Three charges, L = 1 with even parity: a lower bound from the local energy, built term by term

Particles 1, 2 and 3 move with masses 1, 1 and 0.2 and charges −1, −1 and 2, and their centre of mass is at rest. The distances of 1 and 2 from 3 are a and b, and from each other u. Throughout, ∇² stands for Σ∇ᵢ²/mᵢ and ∇f·∇g for Σ∇ᵢf·∇ᵢg/mᵢ, summed over the moving particles. E is the lowest level with orbital angular momentum 1 and even parity. In units with ħ = 1, in which the Coulomb energy of unit charges at unit distance is 1,
  H = −∇²/2 + V, with V = −2/a − 2/b + 1/u.
A large variational calculation gives E ≈ −0.129906 (computed), and the continuum for this symmetry starts at −1/12 (the symmetry rules out s orbitals). The task is to prove a lower bound without a basis set.

The configurations are |a − b| ≤ u ≤ a + b. The cosines of the triangle's angles at 1, 2 and 3 are c₁ = (a² + u² − b²)/(2au), c₂ = (b² + u² − a²)/(2bu) and c = (a² + b² − u²)/(2ab). The Cartesian coordinates x₁, y₁, x₂, y₂ are measured from 3. The lowest state with angular momentum 0 about the z axis is unique and has no nodes beyond those that its symmetry forces, so it is χ times a function of a, b and u that is symmetric in a and b, where χ = x₁y₂ − y₁x₂. As ∇²χ = 0, ∇²(χf) = χΔf, where Δf = ∇²f + 2∇χ·∇f/χ. Then
  |∇a|² = 6, |∇b|² = 6, |∇u|² = 2, ∇a·∇b = 5c, ∇a·∇u = c₁, ∇b·∇u = c₂, Δa = 24/a, Δb = 24/b, Δu = 8/u.

The local energy of φ = χ exp(−S) is
  W = Hφ/φ = V + ΔS/2 − |∇S|²/2.
For any state ψ of this form, integration by parts gives ⟨ψ|H − W|ψ⟩ = ∫|∇ψ − ψ∇φ/φ|²/2 ≥ 0, so E ≥ inf W (Barta's inequality). Here S must be finite inside the region. It may have cusps, but no kink across a surface, which would add a delta function to W. W is concave in the coefficients of S, so optimizing them is a convex problem with one constraint for each configuration, and only a few constraints are active. Adding a multiple of f to S changes W at the rate Δf/2 − ∇S·∇f. It can raise the best bound by at most its coefficient times the sum of these rates, weighted by the active constraints' Lagrange multipliers. Limits are for ε → 0⁺. Where W diverges, the constraint is that its leading coefficient is not negative, and the rates are those of that coefficient. The rates use the printed coefficients. Multipliers and optimized values are only computed. The multipliers add up to 1, apart from those where W diverges, and negligible ones are left out. “Proved” means that W ≥ the bound, with its denominators cleared, was verified rigorously for all configurations by Bernstein subdivision. Proved bounds are rounded down, and the gaps and their percentages come from the bounds and E as printed.

Start with S = α(a + b) + βu, for which
  W = 2(6α − 1)/a + 2(6α − 1)/b + (4β + 1)/u − 6α² − β² − 5α²c − αβc₁ − αβc₂.
With β = 0 and α = 0.167, E ≥ −0.307 is proved, which leaves a gap of 0.18 to the computed E.
At the optimum, the active constraints are:
  (1) a = 1/ε + 20, b = 20, u = 1/ε (particle 1 far away, in line on the same side of 3): W → −11α² − β² + 0.6α − 0.1, multiplier 1
  (2) a = 20 + ε, b = ε, u = 20 (particle 2 at 3, in line on the same side of 3): εW → 12α − 2, multiplier 0.26
Constraint (1) lies on a = 1/ε + b, u = 1/ε, where
  W → 2(6α − 1)/b − 3(11α/6 + β/6)² − 11(α − β)²/12.

Each new term comes from a scan of simple ones, with constants sized from the variational wave function. Every candidate in turn is added, with all the coefficients roughly optimized, and one is picked by how much of the gap it closes, with a penalty for a long Δf. The other candidates shown are sampled afterwards, favouring those that gain, but leaving out any that beat it or nearly tie. Pairs of the candidates shown are tried too, though some may be skipped. A pair is kept only if it looks clearly better than those tried that include the term picked and have no tiny coefficient. The search also tries dropping a term that it added earlier, or changing any constant in it. These tries are reported only when they are adopted.

Round 1. About 120 candidates are tried for a term γf, including these:
  f = b²/(a + u) + a²/(b + u), Δf = 60/(a + u) − 24b²/(a(a + u)²) − 8b²/(u(a + u)²) − 4b(5c + c₂)/(a + u)² + 4b²(4 + c₁)/(a + u)³ + 60/(b + u) − 24a²/(b(b + u)²) − 8a²/(u(b + u)²) − 4a(5c + c₁)/(b + u)² + 4a²(4 + c₂)/(b + u)³.
  f = b²/(10 + a + u) + a²/(10 + b + u).
  f = ab/(a + b), Δf = 2(12a⁴ + 11a³b + 11ab³ − 5abu² + 12b⁴)/(ab(a + b)³).
  f = 1/(100 + a + u) + 1/(100 + b + u), Δf = −24/(a(100 + a + u)²) − 8/(u(100 + a + u)²) + 4(4 + c₁)/(100 + a + u)³ − 24/(b(100 + b + u)²) − 8/(u(100 + b + u)²) + 4(4 + c₂)/(100 + b + u)³.
  f = a²/(50 + a + b + u) + b²/(50 + a + b + u).
  f = ln(30 + a + b − u), Δf = 24/(a(30 + a + b − u)) + 24/(b(30 + a + b − u)) − 8/(u(30 + a + b − u)) − 2(7 + 5c − c₁ − c₂)/(30 + a + b − u)².
  f = u²/(a + b), Δf = 20/(a + b) − 24u²/(a(a + b)²) − 24u²/(b(a + b)²) − 4u(c₁ + c₂)/(a + b)² + 4u²(6 + 5c)/(a + b)³.
The rates are left out, because not all their weighted sums are reliable.
With all the coefficients optimized again:
  f | best γ | bound
  b²/(a + u) + a²/(b + u) | −0.021 | −0.236
  b²/(10 + a + u) + a²/(10 + b + u) | −0.078 | −0.183
  ab/(a + b) | 0.034 | −0.254
  1/(100 + a + u) + 1/(100 + b + u) | no gain (meaning under about 1% of what is left to gain)
  a²/(50 + a + b + u) + b²/(50 + a + b + u) | −0.20 | −0.168
  ln(30 + a + b − u) | no gain
  u²/(a + b) | no gain
Keep a²/(50 + a + b + u) + b²/(50 + a + b + u), so that S = α(a + b) + βu + γ(a²/(50 + a + b + u) + b²/(50 + a + b + u)).
With γ = −0.2, β = 0.07 and α = 0.173, E ≥ −0.17 is proved, which leaves a gap of 0.040.
At the optimum, the active constraints are:
  (1) a = 17.3, b = 3.6, u = 13.7 (in line on the same side of 3): multiplier 0.58
  (2) a = 1/ε² + 1/ε, b = 1/ε, u = 1/ε² (both far away, in line on the same side of 3): W → −11α² − 11αγ/2 − β² − βγ/2 − 3γ²/4, multiplier 0.21
  (3) a = 1/ε² + 0.5/ε, b = 0.5/ε, u = 1/ε² + 1/ε (both far away, in line on opposite sides of 3): W → −α² − 2αβ − β² − 11γ²/4, multiplier 0.21

Round 2. About 120 candidates are tried for a term δf, including these:
  f = (a − b)²/(5 + u)², Δf = 48(a − b)/(a(5 + u)²) − 48(a − b)/(b(5 + u)²) + 4(6 − 5c)/(5 + u)² − 16(a − b)²/(u(5 + u)³) + 8(a − b)(c₂ − c₁)/(5 + u)³ + 12(a − b)²/(5 + u)⁴.
  f = 1/(100 + a + b), Δf = −24/(a(100 + a + b)²) − 24/(b(100 + a + b)²) + 4(6 + 5c)/(100 + a + b)³.
  f = au/(20 + a + b + u) + bu/(20 + a + b + u).
  f = ln(100 + a + u) + ln(100 + b + u), Δf = 24/(a(100 + a + u)) + 8/(u(100 + a + u)) − 2(4 + c₁)/(100 + a + u)² + 24/(b(100 + b + u)) + 8/(u(100 + b + u)) − 2(4 + c₂)/(100 + b + u)².
  f = ln(30 + a + u) + ln(30 + b + u), Δf = 24/(a(30 + a + u)) + 8/(u(30 + a + u)) − 2(4 + c₁)/(30 + a + u)² + 24/(b(30 + b + u)) + 8/(u(30 + b + u)) − 2(4 + c₂)/(30 + b + u)².
  f = u²/(100 + a + b)², Δf = 20/(100 + a + b)² − 48u²/(a(100 + a + b)³) − 48u²/(b(100 + a + b)³) − 8u(c₁ + c₂)/(100 + a + b)³ + 12u²(6 + 5c)/(100 + a + b)⁴.
With all the coefficients optimized again:
  f | rates at (1), (2), (3) | weighted sum | best δ | bound
  (a − b)²/(5 + u)² | −0.23, 0, 0 | −0.13 | −0.17 | −0.152
  1/(100 + a + b) | −0.000064, 0, 0 | −0.000037 | −94 | −0.167
  au/(20 + a + b + u) + bu/(20 + a + b + u) | 0.16, −0.69, −0.24 | −0.10 | −0.26 | −0.153
  ln(100 + a + u) + ln(100 + b + u) | 0.013, 0, 0 | 0.0075 | 6.8 | −0.155
  ln(30 + a + u) + ln(30 + b + u) | 0.032, 0, 0 | 0.019 | 2.1 | −0.156
  u²/(100 + a + b)² | 0.00033, 0, 0 | 0.00019 | 16 | −0.166
Keep (a − b)²/(5 + u)², so that S = α(a + b) + βu + γ(a²/(50 + a + b + u) + b²/(50 + a + b + u)) + δ(a − b)²/(5 + u)².
With δ = −0.17, γ = −0.196, β = 0.05 and α = 0.167, E ≥ −0.154 is proved, which leaves a gap of 0.024.
At the optimum, the active constraints are:
  (1) a = 12.6, b = 6.8, u = 12 (69° apart as seen from 3): multiplier 0.52
  (2) a = 1/ε² + 1/ε, b = 1/ε, u = 1/ε² (both far away, in line on the same side of 3): W → −11α² − 11αγ/2 − β² − βγ/2 − 3γ²/4, multiplier 0.36
  (3) a = 1/ε² + 0.5/ε, b = 0.5/ε, u = 1/ε² + 1/ε (both far away, in line on opposite sides of 3): W → −α² − 2αβ − β² − 11γ²/4, multiplier 0.12
  (4) a = ε + ε², b = ε², u = ε (both at 3, in line on the same side of 3): ε²W → 12α − 2, multiplier 0.053

Round 3. About 120 candidates are tried for a term ηf, including these:
  f = au/(10 + a + u) + bu/(10 + b + u).
  f = ln(100 + a + b), Δf = 24/(a(100 + a + b)) + 24/(b(100 + a + b)) − 2(6 + 5c)/(100 + a + b)².
  f = (b − u)²/(20 + a)² + (a − u)²/(20 + b)².
  f = u²/(10 + a + b), Δf = 20/(10 + a + b) − 24u²/(a(10 + a + b)²) − 24u²/(b(10 + a + b)²) − 4u(c₁ + c₂)/(10 + a + b)² + 4u²(6 + 5c)/(10 + a + b)³.
With all the coefficients optimized again:
  f | rates at (1), (2), (3), (4) | weighted sum | best η | bound
  au/(10 + a + u) + bu/(10 + b + u) | 0.15, −1.6, −1.2, 0 | −0.64 | −0.077 | −0.1444
  ln(100 + a + b) | 0.0052, 0, 0, 0.12 | 0.0091 | 1.2 | −0.1478
  (b − u)²/(20 + a)² + (a − u)²/(20 + b)² | 0.011, 0, 0, 0 | 0.0057 | 0.51 | −0.1504
  u²/(10 + a + b) | 0.093, 2.6, −0.43, 0 | 0.93 | 0.050 | −0.1420
Keep u²/(10 + a + b), so that S = α(a + b) + βu + γ(a²/(50 + a + b + u) + b²/(50 + a + b + u)) + δ(a − b)²/(5 + u)² + ηu²/(10 + a + b).
With η = 0.05, δ = −0.2, γ = −0.17, β = 0.02 and α = 0.178, E ≥ −0.1426 is proved, which leaves a gap of 0.013.
At the optimum, the active constraints are:
  (1) a = 16.7, b = 9.5, u = 15.1 (64° apart as seen from 3): multiplier 0.988
  (2) a = 91, b = 1, u = 92 (in line on opposite sides of 3): multiplier 0.01
  (3) a = 1/ε² + 0.5/ε, b = 0.5/ε, u = 1/ε² + 1/ε (both far away, in line on opposite sides of 3): W → −α² − 2αβ − 2αη − β² − 2βη − 11γ²/4 − η², multiplier 0.002

Round 4. Try other constants in the term a²/(50 + a + b + u) + b²/(50 + a + b + u), written as a²/(k + a + b + u) + b²/(k + a + b + u):
  k = 10: −0.1442
  k = 20: −0.1401
  k = 100: −0.1448
  k = 300: −0.1651
Keep k = 20, so that S = α(a + b) + βu + γ(a²/(20 + a + b + u) + b²/(20 + a + b + u)) + δ(a − b)²/(5 + u)² + ηu²/(10 + a + b).
With η = 0.065, δ = −0.04, γ = −0.164, β = 0 and α = 0.1907, E ≥ −0.1403 is proved, which leaves a gap of 0.010.
At the optimum, the active constraints are:
  (1) a = 15.4, b = 8.4, u = 14.1 (65° apart as seen from 3): multiplier 0.889
  (2) a = 1.9/ε, b = 0.9/ε, u = 1/ε (both far away, in line on the same side of 3): multiplier 0.07
  (3) a = 1/ε + 5, b = 5, u = 1/ε + 10 (particle 1 far away, in line on opposite sides of 3): W → −α² − 2αβ − 2αη − β² − 2βη − 2.75γ² − η² + 2.4α − 0.6γ − 2.4η − 0.4, multiplier 0.04
  (4) a = 2/ε, b = 1/ε, u = 1/ε (both far away, in line on the same side of 3): W → −11α² − 77αγ/8 + 22αη/9 − β² + βγ/8 − 4βη/3 − 135γ²/64 + 83γη/72 − 47η²/81, multiplier 0.001
  (5) a = 1/ε + ε, b = ε, u = 1/ε (particle 2 at 3, particle 1 far away, in line on the same side of 3): εW → 12α − 3γ − 12η − 2, multiplier 0.0019
Constraint (3) lies on a = 1/ε + 0.5ℓ, b = 0.5ℓ, u = 1/ε + ℓ for some ℓ, where
  W → 2(12α − 3γ − 12η − 2)/ℓ − 3(α/6 + β/6 + 11γ/12 + η/6)² − 11(α + β − 0.5γ + η)²/12.

Round 5. About 120 candidates are tried for a term ζf, including these:
  f = ln(50 + a − b + u) + ln(50 − a + b + u).
  f = ln(500 + a² + u²) + ln(500 + b² + u²), Δf = 80/(500 + a² + u²) − 24a²/(500 + a² + u²)² − 8u²/(500 + a² + u²)² − 8auc₁/(500 + a² + u²)² + 80/(500 + b² + u²) − 24b²/(500 + b² + u²)² − 8u²/(500 + b² + u²)² − 8buc₂/(500 + b² + u²)².
  f = ln(200 + a² + u²) + ln(200 + b² + u²), Δf = 80/(200 + a² + u²) − 24a²/(200 + a² + u²)² − 8u²/(200 + a² + u²)² − 8auc₁/(200 + a² + u²)² + 80/(200 + b² + u²) − 24b²/(200 + b² + u²)² − 8u²/(200 + b² + u²)² − 8buc₂/(200 + b² + u²)².
  f = (a − b)²/(10 + a + b)³, Δf = 48(a − b)/(a(10 + a + b)³) − 48(a − b)/(b(10 + a + b)³) + 4(6 − 5c)/(10 + a + b)³ − 72(a − b)²/(a(10 + a + b)⁴) − 72(a − b)²/(b(10 + a + b)⁴) + 24(6 + 5c)(a − b)²/(10 + a + b)⁵.
  f = (a − u)²/(100 + a + u) + (b − u)²/(100 + b + u).
  f = ln(1000 + u²), Δf = 20/(1000 + u²) − 8u²/(1000 + u²)².
  f = (b − u)³/(20 + a)² + (a − u)³/(20 + b)².
With all the coefficients optimized again:
  f | rates at (1), (2), (3), (4), (5) | weighted sum | best ζ | bound
  ln(50 + a − b + u) + ln(50 − a + b + u) | 0.00054, 0, −0.0019, 0, 0.24 | 0.00086 | 0.72 | −0.1398
  ln(500 + a² + u²) + ln(500 + b² + u²) | 0.013, 0, 0, 0, 0 | 0.012 | 1.2 | −0.1364
  ln(200 + a² + u²) + ln(200 + b² + u²) | 0.015, 0, 0, 0, 0 | 0.013 | 0.42 | −0.1391
  (a − b)²/(10 + a + b)³ | 0.00011, 0, 0, 0, 0 | 0.000098 | 5.1 | −0.1396
  (a − u)²/(100 + a + u) + (b − u)²/(100 + b + u) | 0.083, −0.48, −4.2, −0.63, −36 | −0.20 | −0.0046 | −0.1396
  ln(1000 + u²) | 0.0019, 0, 0, 0, 0 | 0.0017 | 3.8 | −0.1372
  (b − u)³/(20 + a)² + (a − u)³/(20 + b)² | −0.066, −1.2, 6.6, −1.2, 36 | 0.19 | 0.0025 | −0.1398
Keep ln(500 + a² + u²) + ln(500 + b² + u²), so that S = α(a + b) + βu + γ(a²/(20 + a + b + u) + b²/(20 + a + b + u)) + δ(a − b)²/(5 + u)² + ηu²/(10 + a + b) + ζ(ln(500 + a² + u²) + ln(500 + b² + u²)).
With ζ = 1.2, η = 0.045, δ = −0.09, γ = −0.207, β = −0.077 and α = 0.168, E ≥ −0.1365 is proved, which leaves a gap of 0.0066.
At the optimum, the active constraints are:
  (1) a = 19.8, b = 10.5, u = 17.2 (60° apart as seen from 3): multiplier 0.883
  (2) a = 26.5, b = 4.5, u = 31 (in line on opposite sides of 3): multiplier 0.08
  (3) a = 4, b = 4, u = 6 (97° apart as seen from 3): multiplier 0.03
  (4) a = 1/ε² + 0.5/ε, b = 0.5/ε, u = 1/ε² + 1/ε (both far away, in line on opposite sides of 3): W → −α² − 2αβ − 2αη − β² − 2βη − 11γ²/4 − η², multiplier 0.007

Round 6. About 100 candidates are tried for a term κf, including these:
  f = u²/(20 + u), Δf = 20/(20 + u) − 16u/(20 + u)² + 4u²/(20 + u)³.
  f = (a − b)²/(10 + a + b), Δf = 48(a − b)/(a(10 + a + b)) − 48(a − b)/(b(10 + a + b)) + 4(6 − 5c)/(10 + a + b) − 24(a − b)²/(a(10 + a + b)²) − 24(a − b)²/(b(10 + a + b)²) + 4(6 + 5c)(a − b)²/(10 + a + b)³.
  f = ln(500 + a² + b²), Δf = 4(15000 + 19a² + 19b² + 5u²)/(500 + a² + b²)².
  f = (a − b)²/(100 + a + b)², Δf = 48(a − b)/(a(100 + a + b)²) − 48(a − b)/(b(100 + a + b)²) + 4(6 − 5c)/(100 + a + b)² − 48(a − b)²/(a(100 + a + b)³) − 48(a − b)²/(b(100 + a + b)³) + 12(6 + 5c)(a − b)²/(100 + a + b)⁴.
  f = ln(300 + a²) + ln(300 + b²), Δf = 60/(300 + a²) − 24a²/(300 + a²)² + 60/(300 + b²) − 24b²/(300 + b²)².
  f = ln(2000 + a² + u²) + ln(2000 + b² + u²), Δf = 80/(2000 + a² + u²) − 24a²/(2000 + a² + u²)² − 8u²/(2000 + a² + u²)² − 8auc₁/(2000 + a² + u²)² + 80/(2000 + b² + u²) − 24b²/(2000 + b² + u²)² − 8u²/(2000 + b² + u²)² − 8buc₂/(2000 + b² + u²)².
  f = u²/(a + b).
With all the coefficients optimized again:
  f | rates at (1), (2), (3), (4) | weighted sum | best κ | bound
  u²/(20 + u) | 0.024, −0.23, 0.22, −0.27 | 0.0075 | 0.10 | −0.1359
  (a − b)²/(10 + a + b) | 0.030, −1.5, 0.74, 4.8 | −0.038 | −0.0037 | −0.1362
  ln(500 + a² + b²) | −0.012, 0.053, 0.089, 0 | −0.0037 | −0.45 | −0.1353
  (a − b)²/(100 + a + b)² | 0.000014, −0.0029, 0.0011, 0 | −0.00019 | −2.8 | −0.1361
  ln(300 + a²) + ln(300 + b²) | −0.018, 0.11, 0.15, 0 | −0.0026 | −0.30 | −0.1361
  ln(2000 + a² + u²) + ln(2000 + b² + u²) | −0.00079, 0.0096, 0.030, 0 | 0.00097 | 0.48 | −0.1360
  u²/(a + b) | 0.358, −3.27, −1.15, −0.272 | 0.018 | no gain
Keep ln(500 + a² + b²), so that S = α(a + b) + βu + γ(a²/(20 + a + b + u) + b²/(20 + a + b + u)) + δ(a − b)²/(5 + u)² + ηu²/(10 + a + b) + ζ(ln(500 + a² + u²) + ln(500 + b² + u²)) + κ ln(500 + a² + b²).
With κ = −0.5, ζ = 1.6, η = 0.04, δ = −0.02, γ = −0.212, β = −0.107 and α = 0.1721, E ≥ −0.1355 is proved, which leaves a gap of 0.0056.
At the optimum, the active constraints are:
  (1) a = 16.7, b = 7.8, u = 16.4 (74° apart as seen from 3): multiplier 0.6198
  (2) a = 24.3, b = 18, u = 17.2 (45° apart as seen from 3): multiplier 0.31
  (3) a = 18, b = 6, u = 24 (in line on opposite sides of 3): multiplier 0.07
  (4) a = 7, b = 2, u = 5 (in line on the same side of 3): multiplier 0.0002

Round 7. The term (a − b)²/(5 + u)² now adds little, as the others alone can reach −0.1354.
Drop it, so that S = α(a + b) + βu + γ(a²/(20 + a + b + u) + b²/(20 + a + b + u)) + ηu²/(10 + a + b) + ζ(ln(500 + a² + u²) + ln(500 + b² + u²)) + κ ln(500 + a² + b²).
With κ = −0.5, ζ = 1.5, η = 0.043, γ = −0.21, β = −0.1 and α = 0.1751, E ≥ −0.1356 is proved, which leaves a gap of 0.0057.
At the optimum, the active constraints are:
  (1) a = 17.3, b = 8.4, u = 16.6 (71° apart as seen from 3): multiplier 0.64
  (2) a = 26.3, b = 17.4, u = 17.7 (42° apart as seen from 3): multiplier 0.26
  (3) a = 17, b = 7, u = 24 (in line on opposite sides of 3): multiplier 0.09
  (4) a = 8, b = 2, u = 6 (in line on the same side of 3): multiplier 0.009
  (5) a = 1/ε² + 0.5/ε, b = 0.5/ε, u = 1/ε² + 1/ε (both far away, in line on opposite sides of 3): W → −α² − 2αβ − 2αη − β² − 2βη − 11γ²/4 − η², multiplier 0.001

Round 8. About 100 candidates are tried for a term δf, including these:
  f = au/(200 + a + b + u) + bu/(200 + a + b + u).
  f = ln(100 + u²), Δf = 20/(100 + u²) − 8u²/(100 + u²)².
  f = ln(10 + a + b − u), Δf = 24/(a(10 + a + b − u)) + 24/(b(10 + a + b − u)) − 8/(u(10 + a + b − u)) − 2(7 + 5c − c₁ − c₂)/(10 + a + b − u)².
  f = ab/(10 + a + b), Δf = 24a/(b(10 + a + b)) + 24b/(a(10 + a + b)) + 10c/(10 + a + b) − 2a(18 + 5c)/(10 + a + b)² − 2b(18 + 5c)/(10 + a + b)² + 4ab(6 + 5c)/(10 + a + b)³.
  f = ln(5 + a + b − u), Δf = 24/(a(5 + a + b − u)) + 24/(b(5 + a + b − u)) − 8/(u(5 + a + b − u)) − 2(7 + 5c − c₁ − c₂)/(5 + a + b − u)².
One more from the sample is left out, because its weighted sum of rates is unreliable.
With all the coefficients optimized again:
  f | rates at (1), (2), (3), (4), (5) | weighted sum | best δ | bound
  au/(200 + a + b + u) + bu/(200 + a + b + u) | 0.0095, −0.064, 0.16, 0.15, −0.12 | 0.0051 | 0.058 | −0.1353
  ln(100 + u²) | −0.0025, 0.0046, −0.019, 0.070, 0 | −0.0015 | −0.67 | −0.1344
  ln(10 + a + b − u) | −0.012, −0.046, 0.23, 0.20, 0 | 0.0029 | 0.072 | −0.1353
  ab/(10 + a + b) | 0.0519, −0.328, 0.402, 1.61, −1.27 | −0.0027 | no gain
  ln(5 + a + b − u) | −0.026, −0.055, 0.45, 0.26, 0 | 0.012 | 0.028 | −0.1353
Keep ln(100 + u²), so that S = α(a + b) + βu + γ(a²/(20 + a + b + u) + b²/(20 + a + b + u)) + ηu²/(10 + a + b) + ζ(ln(500 + a² + u²) + ln(500 + b² + u²)) + κ ln(500 + a² + b²) + δ ln(100 + u²).
With δ = −0.7, κ = −0.8, ζ = 1.5, η = 0.034, γ = −0.188, β = −0.017 and α = 0.1757, E ≥ −0.1346 is proved, which leaves a gap of 0.0047.

In all, S = 0.1757(a + b) − 0.017u − 0.188(a²/(20 + a + b + u) + b²/(20 + a + b + u)) + 0.034u²/(10 + a + b) + 1.5(ln(500 + a² + u²) + ln(500 + b² + u²)) − 0.8 ln(500 + a² + b²) − 0.7 ln(100 + u²)
gives E ≥ −0.1346. The gap is 2.7% of the first one, and 10% of the binding energy. Optimized, all the terms give −0.1344, and leaving out one that was added earlier would give:
  without a²/(20 + a + b + u) + b²/(20 + a + b + u): −0.306
  without u²/(10 + a + b): −0.1467
  without ln(500 + a² + u²) + ln(500 + b² + u²): −0.1402
  without ln(500 + a² + b²): −0.1383